Is there a gap in a chain of 4 species with biased exchange?

Each site of an infinite chain has the states |0⟩, |1⟩, |2⟩, |3⟩, and H = Σhᵢ, where hᵢ acts on 2 consecutive sites as P₁ + P₂ + P₃ + P₄ + P₅ + P₆, with orthogonal projectors on
P₁: |01⟩ − 3|10⟩
P₂: |02⟩ − 3|20⟩
P₃: |03⟩ − 2|30⟩
P₄: |12⟩ − 2|21⟩
P₅: |13⟩ − 4|31⟩
P₆: |23⟩ − 2|32⟩
Bound Δ, the infimum of the positive spectrum over all finite defects and domain walls between zero-energy states.

All bounds are rounded outwards (lower ones down, upper ones up). The percentage after “at least” comes from the printed bounds, and is rounded down.

The moves conserve the counts N(1), N(2) and N(3). Up to period 3, the repeating patterns on which no term acts are 0, 1, 2 and 3.

Upper bounds. H maps a finite defect in such patterns only to other shapes and positions of it, and any positive level among these is at least Δ (z is the Bloch phase per step, tried at ±1). A search of hundreds of defects for low levels gave these examples:
- …111 3 111… only hops, in steps of 1. On it 17H = 17 − 4z − 4z⁻¹. At z = 1 this is 9/17.
- …000 1 000… only hops, in steps of 1. On it 10H = 10 − 3z − 3z⁻¹. At z = 1 this is 2/5.
- …000 3 000… only hops, in steps of 1. On it 5H = 5 − 2z − 2z⁻¹. At z = 1 this is 1/5.

On 3 sites, h₁+h₂ splits the strings on which it acts into connected classes. Those with the lowest nonzero levels are:
001 010 100 (and 3 more with this spectrum): [[1,−3,0], [−3,10,−3], [0,−3,9]]/10, eigenvalues 0, 7/10, 13/10
003 030 300 (and 5 more with this spectrum): [[1,−2,0], [−2,5,−2], [0,−2,4]]/5, eigenvalues 0, 3/5, 7/5
012 021 102 120 201 210: [[3,−4,−3,0,0,0], [−4,9,0,0,−3,0], [−3,0,10,−3,0,0], [0,0,−3,11,0,−4], [0,−3,0,0,10,−3], [0,0,0,−4,−3,17]]/10, eigenvalues 0, 7/10 (×2), 13/10 (×2), 2
013 031 103 130 301 310: [[27,−40,−51,0,0,0], [−40,194,0,0,−68,0], [−51,0,187,−68,0,0], [0,0,−68,146,0,−40], [0,−68,0,0,153,−51], [0,0,0,−40,−51,313]]/170, characteristic polynomial x(x − 2)(425x² − 850x + 351)², eigenvalues 0, (85 − √1258)/85 (×2), (85 + √1258)/85 (×2), 2
023 032 203 230 302 320: [[3,−4,−3,0,0,0], [−4,10,0,0,−4,0], [−3,0,11,−4,0,0], [0,0,−4,10,0,−4], [0,−4,0,0,9,−3], [0,0,0,−4,−3,17]]/10, eigenvalues 0, 3/5 (×2), 7/5 (×2), 2
123 132 213 231 312 321: [[34,−34,−34,0,0,0], [−34,73,0,0,−20,0], [−34,0,73,−20,0,0], [0,0,−20,97,0,−34], [0,−20,0,0,97,−34], [0,0,0,−34,−34,136]]/85, characteristic polynomial x(x − 2)(425x² − 850x + 393)², eigenvalues 0, (85 − 4√34)/85 (×2), (85 + 4√34)/85 (×2), 2

Lower bounds. Let εₘ be the least nonzero level of m consecutive terms with open ends. Terms more than 1 apart commute, so their products are ≥ 0, and ‖h‖ ≤ 1. Squaring the block and adding its translates, as Knabe did, then gives Δ ≥ (mεₘ − 1)/(m − 1). Gosset and Mozgunov's weights j(m + 1 − j) on the terms give (35/32)(ε₅ − 1/7) at m = 5. A semidefinite program also finds a γ for which H² − γH splits into positive m-term pieces and positive distant products, so Δ ≥ γ.
m | largest matrix | εₘ ≥ | in the class of | Knabe | Gosset–Mozgunov | unknowns in the program | γ | seconds
2 | 6 | 0.5827 | 013 | 0.1654 | 0.1654 | 6 | 0.199999 | 0.08
3 | 24 | 0.4207 | 0013 | 0.131 | 0.167 | – | not run | 0.02
4 | 60 | 0.3434 | 00013 | 0.124 | 0.170 | – | not run | 0.07
5 | 180 | 0.3008 | 000013 | 0.126 | 0.172 | – | not run | 0.4

A short certificate, checked exactly, is M = {h₁,h₂} + ΣᵢΣ_P aᵢ(P) Pᵢ ≥ 0, where h = ΣP:
projector | a₁, a₂ | 1 − Σa
P₁, P₂ | 1/2, 3/10 | 1/5
P₃, P₄, P₆ | 2/5, 2/5 | 1/5
P₅ | 1/3, 7/15 | 1/5
The anticommutators have total weight 1 at distance 1, as in H², and farther terms commute and have products ≥ 0. So the translates of M add up to at most H² − (1/5)H, and Δ ≥ 1/5. On the tightest classes of connected states on which a term acts, M is
001 010 100 (and 3 more with this spectrum): [[3,−12,9], [−12,50,−42], [9,−42,45]]/100, characteristic polynomial x(5000x² − 4900x + 273), eigenvalues 0, 0.0593, 0.921
003 030 300 (and 5 more with this spectrum): [[2,−6,4], [−6,18,−12], [4,−12,8]]/25, eigenvalues 0 (×2), 28/25
012 021 102 120 201 210: [[17,−24,−24,9,12,0], [−24,53,12,0,−42,9], [−24,12,66,−42,0,12], [9,0,−42,71,12,−88], [12,−42,0,12,66,−60], [0,9,12,−88,−60,203]]/100, characteristic polynomial x(5000x² − 4900x + 273)(25000x³ − 94500x² + 74765x − 6477), eigenvalues 0, 0.0593, 0.0986, 0.921, 0.969, …
013 031 103 130 301 310: [[455,−920,−1161,612,480,0], [−920,4568,360,0,−2940,612], [−1161,360,4539,−2772,0,480], [612,0,−2772,2212,360,−2440], [480,−2940,0,360,2601,−3123], [0,612,480,−2440,−3123,11617]]/5100, eigenvalues 0, 0.00491, 0.0148, 1.20, 1.22, …
023 032 203 230 302 320: [[17,−28,−27,12,16,0], [−28,72,12,0,−52,12], [−27,12,89,−60,0,16], [12,0,−60,72,12,−84], [16,−52,0,12,51,−57], [0,12,16,−84,−57,203]]/100, characteristic polynomial x²(25x − 28)(100x³ − 392x² + 327x − 6), eigenvalues 0 (×2), 0.0188, 28/25, 1.17, 2.73

The certificate meets the last defect's level, so Δ = 1/5 exactly. The level ε₅ exceeds Δ by at least 50%.